Is there a gap in a four-state chain with the moves 03 ↔ 12 ↔ 30 and 13 ↔ 22?

Each site of an infinite chain has the states |0⟩, |1⟩, |2⟩, |3⟩, and H = Σhᵢ, where hᵢ acts on 2 consecutive sites as P₁ + P₂ + P₃, with orthogonal projectors on
P₁: 3|03⟩ + 2|12⟩ + 2|30⟩
P₂: |13⟩ − 3|22⟩
P₃: |10⟩
Bound Δ, the infimum of the positive spectrum over all finite defects and domain walls between zero-energy states.

All bounds are rounded outwards (lower ones down, upper ones up). The percentage width comes from the printed bounds, as does the percentage after “at least”, which is rounded down.

The moves conserve the count N(1) + 2N(2) + 3N(3). Up to period 3, the repeating patterns on which no term acts are 0, 1, 3, 02, 23, 002 and 233.

Upper bounds. H maps a finite defect in such patterns only to other shapes and positions of it, and any positive level among these is at least Δ (z is the Bloch phase per step, tried at ±1). A search of hundreds of defects for low levels gave these examples:
- …000 21 333…, …000 222 333… and …000 132 333… form a closed class, which stays in place. On it 10H = [[1,−3,0], [−3,18,−3], [0,−3,1]]. Here there is 1 zero mode, and the next level is 1/10.
- …111 3 0202…, …111 2 2020… and …111 03 2020… form a closed class, which travels in steps of 2. On it 170H = [[57,−51+40z⁻¹,60], [−51+40z,193,60z], [60,60z⁻¹,260]]. At z = −1 the lowest level is (85 − √6545)/85 ≤ 0.04823.
- …000 2111 333…, …000 21122 333…, …000 21032 333…, …000 21302 333…, …000 22202 333… and …000 13202 333… form a closed class, which stays in place. On it 170H = [[17,−51,0,0,0,0], [−51,193,60,40,0,0], [0,60,260,60,0,0], [0,40,60,57,−51,0], [0,0,0,−51,306,−51], [0,0,0,0,−51,17]]. Here there is 1 zero mode, and the next level is at most 0.03707, a root of 8500x⁴ − 34000x³ + 37615x² − 7230x + 218.
- …000 13 2020… reaches more than 1000 shapes. Keeping 3, 10, 40, 200, 1000 of them, always adding the narrowest neighbour (widths up to 3, 8, 28, 134, 668), and minimizing ⟨H²⟩/⟨H⟩, which ignores zero modes, gives Δ ≤ 0.0871, 0.0301, 0.0290, 0.0290, 0.0290.

On 3 sites, h₁+h₂ splits the strings on which it acts into connected classes:
003 012 030 120 300 (and 1 more with this spectrum): [[9,6,6,0,0], [6,4,4,0,0], [6,4,13,6,6], [0,0,6,4,4], [0,0,6,4,4]]/17, eigenvalues 0 (×3), 11/17, 23/17
010 (and 6 more with this spectrum): 1
013 022 (and 3 more with this spectrum): [[1,−3], [−3,9]]/10, eigenvalues 0, 1
031 121 301 (and 1 more with this spectrum): [[9,6,6], [6,4,4], [6,4,4]]/17, eigenvalues 0 (×2), 1
032 113 122 302: [[90,0,60,60], [0,17,−51,0], [60,−51,193,40], [60,0,40,40]]/170, characteristic polynomial x²(85x² − 170x + 67), eigenvalues 0 (×2), (85 − 3√170)/85, (85 + 3√170)/85
103 112 130 220: [[260,60,60,0], [60,40,40,0], [60,40,57,−51], [0,0,−51,153]]/170, characteristic polynomial x(x − 1)(85x² − 170x + 38), eigenvalues 0, (85 − √3995)/85, 1, (85 + √3995)/85
132 213 222: [[1,0,−3], [0,1,−3], [−3,−3,18]]/10, eigenvalues 0, 1/10, 19/10

Lower bounds. Let εₘ be the least nonzero level of m consecutive terms with open ends. Terms more than 1 apart commute, so their products are ≥ 0, and ‖h‖ ≤ 1. Squaring the block and adding its translates, as Knabe did, then gives Δ ≥ (mεₘ − 1)/(m − 1), which no length below makes positive. More flexibly, a semidefinite program makes Σᵢⱼhᵢhⱼ/(m − |i − j|) − γΣhᵢ/m + Y⊗1 − 1⊗Y ≥ 0 on the block, where Y acts on the excited states of m − 1 terms, within each class of strings that they connect. Over all translates Y cancels and only distant products are missing, so H² ≥ γH and Δ ≥ γ.
m | largest matrix | εₘ ≥ | in the class of | unknowns in Y | γ | seconds
2 | 5 | 1/10 | 132 | 3 | fails (≈ −0.80) | 0.02
3 | 13 | 0.0672 | 1320 | 31 | fails (≈ −0.10) | 0.06
4 | 25 | 0.0370 | 13202 | 252 | 0.00627 | 0.7
5 | 63 | 0.0341 | 132020 | 1917 | 0.0168 | 7

What mattered at m = 5. Each version of that inequality is limited by a worst block state (uncertified), whose products at distance 0, 1, … add up to about the best γ, in units of its energy. With Y = 0 it has 27, 44, 22, 6, 1% of its energy on successive terms, whereas Y forces equal shares.
version | % of its energy in the leading parts of h | products by distance | γ
Y = 0 | P₂: 65, P₁: 22, P₃: 13 | 1.000, −1.207, ≈0, ≈0, ≈0 | none
no products beyond distance 1 | P₂: 100 | 1.000, −1.303 | none
full | P₂: 97, P₁: 2, P₃: 1 | 1.0000, −1.1403, 0.1566, 0.0005, 0.0001 | 0.0168

So 0.0168 ≤ Δ ≤ 0.0290, a width of 42% of the upper bound. The level ε₅ exceeds Δ by at least 17%.